Ising model on the trillium lattice, with J₁, J₂, W and h

The infinite trillium lattice has sites (2,1,−1), (0,0,0), (−1,2,1), (1,−1,2), repeated with periods (4,0,0), (0,4,0) and (0,0,4), with metric R² = x² + y² + z². Each site has a spin σ = ±1, and H = Σ J σᵢσⱼ + Σ W σᵢσⱼσₖ − Σ h σᵢ, counting each pair once, with couplings labelled by symmetry class. W acts on every image of the equilateral triangle (−2,1,−1), (0,0,0), (−1,2,1) (1 per site).

class | R² | example | pairs per site
1 | 6 | (2,1,−1) to (0,0,0) | 3
2 | 14 | (0,0,0) to (3,2,1) | 6

Bound the ground-state energy per site, E₀, for (J₁, J₂, W, h) = (4, 1, 2, 12), (6, −4, 3, 3) and (3, 2, −2, 27).

With spatial averages M = ⟨σ⟩, C = ⟨σᵢσⱼ⟩ and T = ⟨σᵢσⱼσₖ⟩, the energy per site is E = 3J₁C₁ + 6J₂C₂ + WT − hM. An inequality that holds in every state of a small cluster can be averaged over all the cluster's symmetry images. That makes it a linear constraint on these moments in any configuration, periodic or not. Below, a, b, c, … are the values on a cluster's sites, in order, and brackets give the classes of their pairs. Each step adds a constraint that the last optimum violates, and minimizes E again. The steps were picked from a wider search, with the final certificate known.

For (4, 1, 2, 12), E = −12M + 12C₁ + 6C₂ + 2T. Term by term, E ≥ −32 at the moments (M, C₁, C₂, T) = (1, −1, −1, −1).
On the pair a (2,1,−1), b (0,0,0) [in class 1], L₁ = ⟨(1−a)(1−b)⟩ = 1 − 2M + C₁ ≥ 0. It was −2 at the last optimum; now linear programming gives E ≥ −20 at (0, −1, −1, −1).
On the equilateral triangle a (−2,1,−1), b (0,0,0), c (−1,2,1) [all pairs in class 1], ⟨(a+b+c)²⟩ = 3 + 6C₁ ≥ 1, as the sum is odd, so L₂ = 1 + 3C₁ ≥ 0. It was −2; now E ≥ −16 at (1/3, −1/3, −1, −1).
On (1,3,−2), (0,0,0), (3,2,1) [all pairs in class 2], (a+b+c)² ≥ 1 gives L₃ = 1 + 3C₂ ≥ 0. It was −2; now E ≥ −12 at (1/3, −1/3, −1/3, −1).
On the tetrahedron a (0,0,0), b (3,2,1), c (1,3,2), d (2,1,3) [bc, bd, cd in class 1; ab, ac, ad in 2], ⟨(a+b+c+d−1)²⟩ = 5 − 8M + 6C₁ + 6C₂ ≥ 1, so L₄ = 2 − 4M + 3C₁ + 3C₂ ≥ 0. It was −4/3; now E ≥ −28/3 at (1/3, −1/3, 1/9, −1).
The certificate is E + 28/3 = 2L₁ + (4/3)L₂ + 2L₄ + 2(1 + T), in which no term is negative. From above, a search of periodic cells suggests σ = −1 only where z ≡ 0 mod 3 (12-site cell). Per cell 24 of 36 and 32 of 72 pairs are antiparallel, which matches the optimum, so E₀ = −28/3.
Relative to the ordering energy (a uniformly random configuration’s energy minus this one’s), 28/3, the gap went 243%, 114%, 71%, 29%, 0, and dropping one constraint reopens it to 29% (L₁), 29% (L₂) or 29% (L₄). For general couplings the multipliers are (h − 8J₂)/2 on L₁, (6J₁ − 4J₂ − h)/6 on L₂, 2J₂ on L₄ and W on (1 + T). Varying W alone, the proof holds for W ≥ 0.

For (6, −4, 3, 3), E = −3M + 18C₁ − 24C₂ + 3T. With L₁ to L₄, E ≥ −34 at (1/3, −1/3, 1, −1).
On (0,0,0), (3,2,1), (1,3,2) [bc in 1; ab, ac in 2], (b+c−a)² ≥ 1 gives L₅ = 1 + C₁ − 2C₂ ≥ 0. It was −4/3; now E ≥ −18 at (1/3, −1/3, 1/3, −1).
On the sites of L₄, ⟨(b+c+d−a−1)²⟩ = 5 − 4M + 6C₁ − 6C₂ ≥ 1, so L₆ = 2 − 2M + 3C₁ − 3C₂ ≥ 0. It was −2/3; now E ≥ −17 at (0, −1/3, 1/3, −1).
On (−2,1,−1), (0,0,0), (−1,2,1) [all pairs in class 1; abc in T], L₇ = ⟨(1+a)(1+b)(1+c)⟩ = 1 + 3M + 3C₁ + T ≥ 0. It was −1; now E ≥ −114/7 at (1/7, −1/7, 3/7, −1).
On the tetrahedron a (0,0,0), b (3,2,1), c (1,3,2), d (2,1,3), add these lines, whose means follow the arrows:
  2a − (b + c + d) → −M
  bc + bd + cd → 3C₁
  −2(ab + ac + ad) → −6C₂
  bcd → T
Over 2⁴ states the least sum is −3, so L₈ = 3 − M + 3C₁ − 6C₂ + T ≥ 0. It was −8/7; now E ≥ −14 at (0, −1/3, 1/3, 0).
The certificate is E + 14 = 3L₅ + 2L₆ + L₇ + 2L₈. Take σ = −1 only where 2x + y + z ≡ 0, 5, 7 mod 8 (8-site cell). Per cell 16 of 24 and 16 of 48 pairs are antiparallel, which matches the optimum, so E₀ = −14.
Relative to the ordering energy, 14, the gap went 143%, 29%, 21%, 16%, 0, and dropping one constraint reopens it to 9.5% (L₅) or 16% (L₈). Dropping just L₆ or L₇ costs nothing. The simpler choice of σ = +1 everywhere has moments (1, 1, 1, 1), so the certificate's nonzero term is L₇ = 8, and it lies 8 above the lower bound.

For (3, 2, −2, 27), E = −27M + 9C₁ + 12C₂ − 2T. With L₁ to L₈, E ≥ −24 at (1, 1, −1/3, 1).
On (0,0,0), (3,2,1) [in class 2], L₉ = ⟨(1−a)(1−b)⟩ = 1 − 2M + C₂ ≥ 0. It was −4/3; now E ≥ −31/2 at (1/2, 0, 0, 1).
On the sites of L₇, L₁₀ = ⟨(1−a)(1−b)(1−c)⟩ = 1 − 3M + 3C₁ − T ≥ 0. It was −3/2; now E ≥ −38/3 at (1/3, 1/9, −1/3, 1/3).
On (4,0,0), (−1,−2,1), (1,3,2) [ac in a further class 4, with R² = 22; ab, bc in a further class 5, with R² = 30], (a−b+c)² ≥ 1 gives 1 + C₄ − 2C₅ ≥ 0. On the tetrahedron a (2,1,−1), b (0,0,0), c (3,−2,1), d (1,3,2) [ab in 1; ac, ad, bc, bd in 2; cd in 5], ⟨(a+b+c+d−1)²⟩ = 5 − 8M + 2C₁ + 8C₂ + 2C₅ ≥ 1, so 2 − 4M + C₁ + 4C₂ + C₅ ≥ 0. On a (1,−1,−2), b (1,3,−2), c (0,0,0), d (4,0,0), e (3,2,1) [ac, de in 1; ad, bc, be, ce in 2; ab, cd in a further class 3, with R² = 16; ae, bd in 4], ⟨(b+c+e−a−d)²⟩ = 5 − 4C₁ + 8C₂ − 4C₃ − 4C₄ ≥ 1, so 1 − C₁ + 2C₂ − C₃ − C₄ ≥ 0. On a (2,−3,−1), b (0,0,0), c (4,0,0), d (3,2,1), e (1,−1,2) [be, cd in 1; ab, ac, ae, bd, ce, de in 2; bc in 3; ad in 5], ⟨(a+b+c+d+e−2)²⟩ = 9 − 20M + 4C₁ + 12C₂ + 2C₃ + 2C₅ ≥ 1, so 4 − 10M + 2C₁ + 6C₂ + C₃ + C₅ ≥ 0. Adding these four cancels C₃, C₄ and C₅ and leaves 8 − 14M + 2C₁ + 12C₂ ≥ 0, or L₁₁ = 4 − 7M + C₁ + 6C₂ ≥ 0. It was −2/9; now E ≥ −164/13 at (5/13, 1/13, −3/13, 1/13).
The certificate is E + 164/13 = (12/13)L₄ + (102/13)L₉ + 2L₁₀ + (3/13)L₁₁. Take σ = −1 only where x ≡ 2 mod 4 (4-site cell). Per cell 6 of 12 and 12 of 24 pairs are antiparallel, and the moments are (1/2, 0, 0, −1/2), so −164/13 ≤ E₀ ≤ −25/2. The gap, (3/13)·(1/2) = 3/26, comes from L₁₁ = 1/2. The search did not close it.
Relative to the ordering energy, 25/2, the gap went 92%, 24%, 1.3%, 0.92%, and dropping one constraint widens it to 5.1% (L₄), 28% (L₉), 24% (L₁₀) or 1.3% (L₁₁).

The searches whose results were kept took 2 s.